Temple's inequality by Wick ordering in two dimensions

(a) A particle in two dimensions has H = −∇² + V with V = x⁴/5 + y⁴/4 − x²y/2 + x² + xy/4 (ħ²/2m = 1). E₀ is its lowest energy. Enclose E₀ from the mean and variance of H in a Gaussian.
(b) As in (a), with V = x⁴/5 + y⁴/4 − x²y/2 + 4x² + xy/4.

Bounds are rounded outwards (lower ones down, upper ones up), and energy variances are rounded up. Gaps and percentages come from the rounded numbers as printed.

(a) The ground state is unchanged by every reversal of coordinates that keeps V; let E₁ be the next such level. With V₀ = 4x²/9 + 4y²/9,
  V − V₀ = (1/5)(x² − 5y²/6 + 5/9)² + (1/9)(y² − 7/6)² + (1/3)(xy − 3x/4 + 3/8)² + (7/48)(x + 9/14)² − 121/378
V₀'s first such excited state is the one that grows as x times its Gaussian, at 2/3 + 2/3 + 4/3 = 8/3, so E₁ ≥ 8/3 − 121/378 > 23/10 = ρ. If E₁ ≥ ρ, then (H − E₀)(H − ρ) ≥ 0, so a state of mean energy η < ρ and variance σ² gives Temple's bounds η − σ²/(ρ − η) ≤ E₀ ≤ η.

If a Gaussian φ² gives x the variance α, the Wick powers :x²: = x² − α, :x³: = x³ − 3αx and :x⁴: = x⁴ − 6αx² + 3α² are orthogonal, with ⟨(:xⁿ:)²⟩ = n!αⁿ. Mixed powers are their products. In them, the constant term of Hφ/φ is η and the rest gives σ².

Take φ = e^(−x²/2 − y²/2), with variances (1/2, 1/2). Then
  Hφ/φ = x⁴/5 + y⁴/4 − x²y/2 + xy/4 − y² + 2
    = (1/5):x⁴: + (1/4):y⁴: − (1/2):x²y: + (3/5):x²: + (1/4):xy: − (1/4):y²: − (1/4):y: + 147/80
  σ² = (1/5)²(3/2) + (1/4)²(3/2) + (1/2)²(1/4) + (3/5)²(1/2) + (1/4)²(1/4) + (1/4)²(1/2) + (1/4)²(1/2) ≤ 0.475
with 38% of that from :x²:. So η = 147/80 and E₀ ≥ 147/80 − 0.475/(23/10 − 147/80) = 2399/2960 > 0.810.

Take φ = e^(−2x²/3 − y²/2), with variances (3/8, 1/2). Then
  Hφ/φ = x⁴/5 + y⁴/4 − x²y/2 − 7x²/9 + xy/4 − y² + 7/3
    = (1/5):x⁴: + (1/4):y⁴: − (1/2):x²y: − (59/180):x²: + (1/4):xy: − (1/4):y²: − (3/16):y: + 1741/960
  σ² = (1/5)²(243/512) + (1/4)²(3/2) + (1/2)²(9/64) + (59/180)²(9/32) + (1/4)²(3/16) + (1/4)²(1/2) + (3/16)²(1/2) ≤ 0.239
with 39% of that from :y⁴:. So η = 1741/960 and E₀ ≥ 1741/960 − 0.239/(23/10 − 1741/960) > 1.322.

So 1.322 ≤ E₀ ≤ 1.814, a gap of 28% of the zero-point energy (1.76). Numerically (uncertified) E₀ ≈ 1.7604. On the same scale the lower bounds 0.810 and 1.322 miss it by 54% and 25%, and the upper bounds 1.838 and 1.814 by 4.4% and 3.0%.

(b) With V₀ = 25x²/9 + y²,
  V − V₀ = (1/5)(x² − 5y²/6 + 25/18)² + (1/9)(y² − 29/12)² + (1/3)(xy − 3x/4 + 3/8)² + (23/48)(x + 9/46)² − 3643/3312
V₀'s first such excited state is the one that grows as y times its Gaussian, at 5/3 + 1 + 2 = 14/3, so E₁ ≥ 14/3 − 3643/3312 > 7/2 = ρ.

Take φ = e^(−x² − y²/2), with variances (1/4, 1/2). Then
  Hφ/φ = x⁴/5 + y⁴/4 − x²y/2 + xy/4 − y² + 3
    = (1/5):x⁴: + (1/4):y⁴: − (1/2):x²y: + (3/10):x²: + (1/4):xy: − (1/4):y²: − (1/8):y: + 109/40
  σ² = (1/5)²(3/32) + (1/4)²(3/2) + (1/2)²(1/16) + (3/10)²(1/8) + (1/4)²(1/8) + (1/4)²(1/2) + (1/8)²(1/2) ≤ 0.172
with 55% of that from :y⁴:. So η = 109/40 and E₀ ≥ 109/40 − 0.172/(7/2 − 109/40) = 15519/6200 > 2.503.

So 2.503 ≤ E₀ ≤ 2.725, a gap of 8.2% of the zero-point energy (2.70). Numerically (uncertified) E₀ ≈ 2.6959. On the same scale the lower bound misses it by 7.1%, and the upper by 1.1%.